Testing ten moments of four fermion modes

The c are fermion operators, and n = c†c. Does any state have these means?
  (a) ⟨n₂⟩ = 0.65, ⟨n₃⟩ = 0.8, ⟨n₄⟩ = 0.5, ⟨n₂n₃⟩ = 0.3, ⟨n₂n₄⟩ = 0.1, ⟨n₃n₄⟩ = 0.05, ⟨c†₂c₃⟩ = −0.05, ⟨n₃c†₁c₄⟩ = −0.35, ⟨n₄c†₂c₃⟩ = −0.1, ⟨c†₁c†₂c₄c₃⟩ = −0.35
  (b) ⟨n₂⟩ = 0.1, ⟨n₃⟩ = 0.5, ⟨n₄⟩ = 0.35, ⟨n₂n₃⟩ = 0.05, ⟨n₂n₄⟩ = 0, ⟨n₃n₄⟩ = 0, ⟨c†₂c₃⟩ = 0.35, ⟨n₃c†₁c₄⟩ = 0, ⟨n₄c†₂c₃⟩ = 0.2, ⟨c†₁c†₂c₄c₃⟩ = −0.1
  (c) ⟨n₂⟩ = 0.56, ⟨n₃⟩ = 0.76, ⟨n₄⟩ = 0.12, ⟨n₂n₃⟩ = 0.36, ⟨n₂n₄⟩ = 0.04, ⟨n₃n₄⟩ = 0.04, ⟨c†₂c₃⟩ = −0.28, ⟨n₃c†₁c₄⟩ = −0.12, ⟨n₄c†₂c₃⟩ = −0.04, ⟨c†₁c†₂c₄c₃⟩ = −0.08
  (d) ⟨n₂⟩ = 0.15, ⟨n₃⟩ = 0.95, ⟨n₄⟩ = 0.7, ⟨n₂n₃⟩ = 0.05, ⟨n₂n₄⟩ = 0, ⟨n₃n₄⟩ = 0.25, ⟨c†₂c₃⟩ = 0.2, ⟨n₃c†₁c₄⟩ = −0.25, ⟨n₄c†₂c₃⟩ = −0.1, ⟨c†₁c†₂c₄c₃⟩ = −0.4

(a) For A = x₁·c†₂c₄c₃ + x₂·n₃c₁ + x₃·n₃c₄ + x₄·n₄c₁ with real x, every state has ⟨A†A + AA†⟩ = xᵀMx ≥ 0 (the T2 condition). Here Mᵢⱼ is the real part of ⟨Oᵢ†Oⱼ + OⱼOᵢ†⟩, for the operators O in A. The given means are real, so the adjoint of each operator has the same mean:
  M₁₁ = ⟨n₂⟩ − ⟨n₂n₃⟩ − ⟨n₂n₄⟩ + ⟨n₃n₄⟩; M₁₂ = −⟨c†₁c†₂c₄c₃⟩; M₁₃ = −⟨c†₂c₃⟩ + ⟨n₄c†₂c₃⟩; M₁₄ = −⟨c†₁c†₂c₄c₃⟩
  M₂₂ = ⟨n₃⟩; M₂₃ = 0; M₂₄ = ⟨n₃n₄⟩
  M₃₃ = ⟨n₃⟩; M₃₄ = −⟨n₃c†₁c₄⟩
  M₄₄ = ⟨n₄⟩
With the given numbers, M = [[0.3, 0.35, −0.05, 0.35], [0.35, 0.8, 0, 0.05], [−0.05, 0, 0.8, 0.35], [0.35, 0.05, 0.35, 0.5]]. No principal 2 × 2 minor is negative. Completing squares,
  20xᵀMx = (1/16)(7x₁ + 16x₂ + x₄)² + (1/16)(−x₁ + 16x₃ + 7x₄)² + (1/184)(23x₁ + 56x₄)² − (1871/184)x₄².

The squared forms are independent, so a negative coefficient makes xᵀMx negative for some x, and no state has these means. For example, A = −n₃c₁ + n₃c₄ − n₄c₁ + 2c†₂c₄c₃ demands 4⟨n₂⟩ + 2⟨n₃⟩ + ⟨n₄⟩ − 4⟨c†₂c₃⟩ − 4⟨n₂n₃⟩ − 4⟨n₂n₄⟩ + 6⟨n₃n₄⟩ + 2⟨n₃c†₁c₄⟩ + 4⟨n₄c†₂c₃⟩ + 8⟨c†₁c†₂c₄c₃⟩ ≥ 0, but 4·0.65 + 2·0.8 + 0.5 − 4·(−0.05) − 4·0.3 − 4·0.1 + 6·0.05 + 2·(−0.35) + 4·(−0.1) + 8·(−0.35) = −0.3.

(b) With the given numbers, M = [[0.05, 0.1, −0.15, 0.1], [0.1, 0.5, 0, 0], [−0.15, 0, 0.5, 0], [0.1, 0, 0, 0.35]]. Completing squares,
  20xᵀMx = (2/5)(x₁ + 5x₂)² + (1/7)(2x₁ + 7x₄)² + (1/35)(x₁ − 105x₃)² − 305x₃².

No state has these means: A = −n₃c₁ + n₃c₄ − n₄c₁ + 3c†₂c₄c₃ demands 9⟨n₂⟩ + 2⟨n₃⟩ + ⟨n₄⟩ − 6⟨c†₂c₃⟩ − 9⟨n₂n₃⟩ − 9⟨n₂n₄⟩ + 11⟨n₃n₄⟩ + 2⟨n₃c†₁c₄⟩ + 6⟨n₄c†₂c₃⟩ + 12⟨c†₁c†₂c₄c₃⟩ ≥ 0, but 9·0.1 + 2·0.5 + 0.35 − 6·0.35 − 9·0.05 + 6·0.2 + 12·(−0.1) = −0.3.

(c) With the given numbers, M = [[0.2, 0.08, 0.24, 0.08], [0.08, 0.76, 0, 0.04], [0.24, 0, 0.76, 0.12], [0.08, 0.04, 0.12, 0.12]]. Completing squares,
  25xᵀMx = (1/19)(2x₁ + 19x₂ + x₄)² + (1/19)(6x₁ + 19x₃ + 3x₄)² + (1/893)(18x₁ + 47x₄)² + (119/47)x₁².

No square has a negative coefficient, which proves nothing by itself. But the means are those of −2|1100⟩ + 3|1010⟩ + |1001⟩ + 3|0110⟩ − |0101⟩ + |0011⟩ (created in the order of the modes), of squared norm 25.

(d) With the given numbers, M = [[0.35, 0.4, −0.3, 0.4], [0.4, 0.95, 0, 0.25], [−0.3, 0, 0.95, 0.25], [0.4, 0.25, 0.25, 0.7]]. Completing squares,
  20xᵀMx = (1/19)(8x₁ + 19x₂ + 5x₄)² + (1/19)(−6x₁ + 19x₃ + 5x₄)² + (1/627)(33x₁ + 142x₄)² − (13036/627)x₄².

No state has these means: A = n₃c₄ − n₄c₁ + 2c†₂c₄c₃ demands 4⟨n₂⟩ + ⟨n₃⟩ + ⟨n₄⟩ − 4⟨c†₂c₃⟩ − 4⟨n₂n₃⟩ − 4⟨n₂n₄⟩ + 4⟨n₃n₄⟩ + 2⟨n₃c†₁c₄⟩ + 4⟨n₄c†₂c₃⟩ + 4⟨c†₁c†₂c₄c₃⟩ ≥ 0, but 4·0.15 + 0.95 + 0.7 − 4·0.2 − 4·0.05 + 4·0.25 + 2·(−0.25) + 4·(−0.1) + 4·(−0.4) = −0.25.